The saturation field of the extended Hubbard model on the simple hexagonal lattice

Spin-½ electrons move on an infinite three-dimensional lattice. The bond vectors, in the lattice basis, are of two types:
  α: (1,0,0), (0,1,0), (1,1,0)
  β (between layers): (0,0,1)
Each site has eight bonds.

  H = Σ_bonds [−t T_ij + V q_i q_j] + Σ_sites (U/2) q_i²,

with T_ij = Σ_σ (c†_iσ c_jσ + h.c.) and q_i = n_i − 1. Here t = 1, V = −0.5 and U = 4. There is n = 1 electron per site. A field adds −ω times the total Sᶻ. What is the least ω = ω_c at which the state with all spins up is a ground state?

Bounds are rounded outwards (lower ones down, upper ones up), and Lanczos's values of Δ up; a tiny safety margin can shift even round values. Percentages come from the printed bounds.

A lower bound on ω_c. The polarized state cannot hop, and is an eigenstate of H with energy 0 per site. If one flipped spin changes H by Δ, a dilute gas of them wins for ω < −Δ. Apply S⁻_i, summed over the cells R with phase exp(ik·R) at k = (0, π, π). Lanczos's recursion from this state has the diagonal elements 0, 4.5, 110/27, ≈3.9934, ≈3.9939 and squared couplings 24, 36, 27563/729, ≈34.204. Numbers marked ≈ are rounded from exact fractions, which the later steps use. Two vectors give Δ = 2.25 − √(5.0625 + 24) ≤ −3.1409, and further ones −4.7036, −5.7439 and −6.3629.
A larger basis has every configuration, up to translation, that H reaches in a few steps from a flip within one site. With 91 of them, the lowest Δ is about 0.000 at k = (0, 0, 0), −0.822 at (0, 0, π/2), −1.537 at (0, 0, π), −3.672 at (0, π, 0), −5.178 at (0, π, π/2), −6.070 at (0, π, π), −6.417 at (2π/3, 2π/3, 2π/3) and −6.827 at (2π/3, 2π/3, π). At k = (2π/3, 2π/3, π), the best of 216 values scanned, the proved bounds are:
steps | configurations | ω_c is at least
1 | 9 | 3.6670
2 | 35 | 5.6296
3 | 91 | 6.8267
4 | 189 | 7.5193
6 | 559 | 8.2034
7 | 855 | 8.3823
The flip can also fall apart. A hole at k = (2π/3, 2π/3, π) changes H by at most −2.9999, and a distant down electron at k = (0, 0, 0) by at most −6.0000, so ω_c ≥ 8.9999, which is better.

An upper bound. Spread the terms of one cell of H − ωSᶻ − μ Σ q_i over equivalent places in a cluster operator h, or in several (I, II, …). The whole is then a positive sum of symmetric copies of these, so if all spins up is lowest in each, it is an exact ground state. The table has the least ω for which this was proved, with each type of term's total shared equally and with the shares optimized. In equal sharing, each of several clusters counts once for every symmetric copy that it has per cell. Sites are named by position, so 100 is the site at (1,0,0).
row | sites | bonds | equal weights | optimized | excess over 8.9999 | seconds
(a) | 000 010; 000 001 | 1α; 1β | 12.493 | 12.493 | 39% | <0.1
(b) | 000 001 010 | 1α 1β | 15.139 | 12.358 | 37% | <0.1
(c) | 000 001 010 011 | 2α 2β | 12.285 | 12.285 | 37% | <0.1
(d) | 000 001 010 110 | 3α 1β | 10.976 | 9.701 | 7.8% | 0.1
(e) | 000 001 010 011 110 | 4α 2β | 10.898 | 9.612 | 6.8% | 0.4
(f) | 000 001 010 100 110 | 5α 1β | 11.677 | 9.589 | 6.5% | 0.4
(g) | 000 001 010 011 110 111 | 6α 3β | 9.572 | 9.572 | 6.4% | 0.6
(h) | 001 010 011 021 111 121 | 7α 1β | 12.838 | 9.549 | 6.1% | 1
(i) | 000 001 010 011 100 110 111 | 8α 3β | 9.987 | 9.465 | 5.2% | 3
(j) | 001 011 101 110 111 121 211 | 9α 1β | 14.274 | 9.457 | 5.1% | 3

Row (a), with sites numbered from 1 as listed, has bonds α 12 in I and β 12 in II. At ω = 12.5 and μ = 0, take
  h on I = −3 T_12 + 1.5(q_1² + q_2²)/2 − 1.5 q_1 q_2 − 9.375(Sᶻ_1 + Sᶻ_2)/2.
  h on II = −T_12 + 0.5(q_1² + q_2²)/2 − 0.5 q_1 q_2 − 3.125(Sᶻ_1 + Sᶻ_2)/2.
All spins up has −4.6875 and −1.5625. With Sᶻ lower by ½, 1, 3/2, … the lowest levels exceed that by about 0.09, 0.003, 4.78, 9.38 on I; 0.03, 0.001, 1.59, 3.13 on II. So ω_c ≤ 12.5. The table's 12.493 has a separate certificate, not shown, with less rounded coefficients.

Row (b) has bonds α 13, β 12. At ω = 12.36 and μ = 0, take
  h = −3 T_13 − T_12 + 1.09 q_1² + 0.138 q_2² + 0.772 q_3² − 1.5 q_1 q_3 − 0.5 q_1 q_2 − 6.18 Sᶻ_1 − 1.545 Sᶻ_2 − 4.635 Sᶻ_3.
All spins up has −6.18. The levels exceed that by about 0.05, 0.0007, 1.11, 2.08, 7.45, 12.36. So ω_c ≤ 12.36. The table's 12.358 has a separate certificate.

Row (f) has bonds α 13 14 15 35 45, β 12. At ω = 9.59 and μ = −1.207, take
  h = −1.067(T_13 + T_14)/2 − 0.967 T_15 − 0.966(T_35 + T_45)/2 − T_12 + 0.761 q_1² + 0.282 q_2² + 0.481(q_3² + q_4²)/2 + 0.476 q_5² − 0.581(q_1 q_3 + q_1 q_4)/2 − 0.471 q_1 q_5 − 0.448(q_3 q_5 + q_4 q_5)/2 − 0.5 q_1 q_2 + 0.405 q_1 + 0.013 q_2 + 0.428(q_3 + q_4)/2 + 0.361 q_5 − 3.795 Sᶻ_1 − 1.416 Sᶻ_2 − 2.172(Sᶻ_3 + Sᶻ_4)/2 − 2.207 Sᶻ_5.
All spins up has −4.795. The levels exceed that by about 0.0002, 0.0001, 0.0005, 0.35, 1.05, 1.69, 2.52, 4.12, 6.96, 9.59. So ω_c ≤ 9.59. The table's 9.589 has a separate certificate.

Row (h) has bonds α 13 15 34 35 36 46 56, β 23. At ω = 9.55 and μ = −1.226, take
  h = −0.698(T_13 + T_34)/2 − 0.592(T_15 + T_46)/2 − 1.37(T_35 + T_36)/2 − 0.34 T_56 − T_23 + 0.321(q_1² + q_4²)/2 + 0.285 q_2² + 0.772 q_3² + 0.622(q_5² + q_6²)/2 − 0.399(q_1 q_3 + q_3 q_4)/2 − 0.233(q_1 q_5 + q_4 q_6)/2 − 0.704(q_3 q_5 + q_3 q_6)/2 − 0.164 q_5 q_6 − 0.5 q_2 q_3 + 0.254(q_1 + q_4)/2 + 0.03 q_2 + 0.422 q_3 + 0.52(q_5 + q_6)/2 − 1.382(Sᶻ_1 + Sᶻ_4)/2 − 1.387 Sᶻ_2 − 3.799 Sᶻ_3 − 2.982(Sᶻ_5 + Sᶻ_6)/2.
All spins up has −4.775. The levels exceed that by about 0.00004, 0.0002, 0.0005, 0.17, 0.56, 1.01, 1.61, 2.30, 3.08, 4.30, 7.03, 9.55. So ω_c ≤ 9.55. The table's 9.549 has a separate certificate.

Row (j) is best, and equal weights reach only 9.572. Result: 8.9999 ≤ ω_c ≤ 9.457. So no larger complex can lie more than 0.4571 per flip below the best of the trial states. The upper bound comes from row (j), by a separate certificate that is not shown.